Is there a bond in the 14qπ state of LiH³⁺?

An electron in ℝ³ has H = −½Δ − 3/r_A − 1/r_B in atomic units, with A and B fixed R apart. In ξ = (r_A+r_B)/R and η = (r_B−r_A)/R, the level that becomes 14q in the united atom, 14qπ, has axial angular momentum m = 1, one node in ξ and 11 nodes in η. With its energy E(R), does W = E + 3/R have a well, or dip under its limit at infinite R?

Bounds are rounded outwards (lower ones down, upper ones up), with the well's depth rounded down and distances after "good to" up. The percentage comes from the printed numbers.

The levels 3pπ, 4dπ, … differ only in η nodes and never cross. At large R the first 11 go to A's n = 3 to 11 and B's n = 3 to 4, so 14qπ ends at −1/32 on A (in a tie B's state is lower, as it feels the larger neighbour), with n = 12 and parabolic numbers n₁ = 1, n₂ = 9. There W ≈ −1/32 + 2/R − 48/R² − 1928/R³ (uncertified), which repels at long range through the charges 1 and 2 of the fragments.

With E = −2p²/R², 2r_Ar_B(H−E) is the sum of X = −∂(ξ²−1)∂ + 1/(ξ²−1) + p²(ξ²−1) − 4Rξ on ξ > 1 and Y = −∂(1−η²)∂ + 1/(1−η²) + p²(1−η²) − 2Rη on |η| < 1. X's second eigenvalue α and Y's twelfth β grow with p and cancel at the level, so 14qπ lies above a trial energy exactly when α + β > 0 there. On Laguerre and Legendre series, X and Y are diagonal plus a sum of squares. Dropping the squares beyond a cut gives exact floors under α and β, and zeroing the coefficients beyond it gives ceilings.
An uncertified scan of the curve suggests three distances, and their energies the trial value W = −0.022, where p² = 1.5R + 0.011R²:
R = 100, p² ≈ 260.00: α ≥ −320 and β ≥ 322, so α + β ≥ 2.
R = 120, p² ≈ 338.40: α ≤ −383.5 and β ≤ 382.2, so α + β ≤ −1.3.
R = 140, p² ≈ 425.60: α ≥ −448 and β ≥ 451, so α + β ≥ 3.
So W is under −0.022 at 120 but above it at 100 and 140, and has a minimum between. Shorter cuts at N Laguerre and L Legendre terms show how many that takes:
N | L | W(100) ≥ | W(120) ≤ | W(140) ≥ | well? | time
3 | 17 | −0.03749 | −0.01812 | −0.06562 | undecided | 8 ms
4 | 19 | −0.02943 | −0.02019 | −0.05489 | undecided | 8 ms
4 | 21 | −0.02505 | −0.02151 | −0.04065 | undecided | 9 ms
4 | 24 | −0.02205 | −0.02212 | −0.03130 | undecided | 10 ms
4 | 27 | −0.02183 | −0.02219 | −0.02183 | yes | 10 ms
5 | 30 | −0.02139 | −0.02221 | −0.02149 | yes | 10 ms

Closer triples narrow it. W(114) is at least 2.3×10⁻⁵ under W(112) and 6.2×10⁻⁶ under W(116). W(114.6) is at least 5.5×10⁻⁸ under W(114.4) and 2.2×10⁻⁷ under W(114.8). W(114.54) is at least 1.2×10⁻⁹ under W(114.52) and 1.6×10⁻⁹ under W(114.56). So a minimum lies within 0.02 of 114.54, where W ≤ −0.0223.

Here are more enclosures along 14qπ. The kinetic energy T, and W's slope, which the virial theorem gives as −(W+T)/R from unrounded values, are uncertified.
R | E | W + 1/32 | T | slope
69 | [−0.0537, −0.0536] | [0.0210, 0.0212] | 0.0588 | −0.00070
92 | [−0.0526, −0.0525] | [0.0112, 0.0114] | 0.0403 | −0.00022
114 | [−0.0487, −0.0486] | [0.0088, 0.0090] | 0.0228 | −4.0×10⁻⁶
152 | [−0.0410, −0.0409] | [0.0099, 0.0101] | 0.0204 | 5.0×10⁻⁶
180 | [−0.0388, −0.0387] | [0.0091, 0.0093] | 0.0285 | −3.5×10⁻⁵
290 | [−0.0354, −0.0353] | [0.0061, 0.0063] | 0.0305 | −1.9×10⁻⁵

To cover the gaps between these points, note that the product RE falls as R grows, with slope −T. So a floor under E at R keeps W ≥ −0.0233 inwards as far as (RE + 3)/(−0.0233):
E(152) ≥ −0.041 gives RW ≥ −3.232, good to 139.
E(139) ≥ −0.0431 gives RW ≥ −2.9909, good to 129.
E(129) ≥ −0.0452 gives RW ≥ −2.8308, good to 121.5.
E(121.5) ≥ −0.0469 gives RW ≥ −2.69835, good to 115.9.
E(115.9) ≥ −0.0482 gives RW ≥ −2.58638, good to 111.1.
E(111.1) ≥ −0.0493 gives RW ≥ −2.47723, good to 106.4.
E(106.4) ≥ −0.0503 gives RW ≥ −2.35192, good to 101.
E(101) ≥ −0.0513 gives RW ≥ −2.1813, good to 93.7.
E(93.7) ≥ −0.0524 gives RW ≥ −1.90988, good to 82.
E(82) ≥ −0.0537 gives RW ≥ −1.4034, good to 61.
E(61) ≥ −0.0526 gives RW ≥ −0.2086, good to 9.
E(9) ≥ −0.041 gives RW ≥ 2.631, good to 0.
That is 12 steps. W ≥ −0.0225 takes 26 steps (0.3 s). W ≥ −0.02233 takes 73 steps (0.9 s).

So the least W for R ≤ 152 is in [−0.02233, −0.0223], a gap of 2.7% of the depth 0.00111 that comes next. Leaving the well outwards costs at least 0.00111 hartree, as W(152) ≥ −0.02119. Its bottom is at least 0.0089 above −1/32, so this well is only metastable.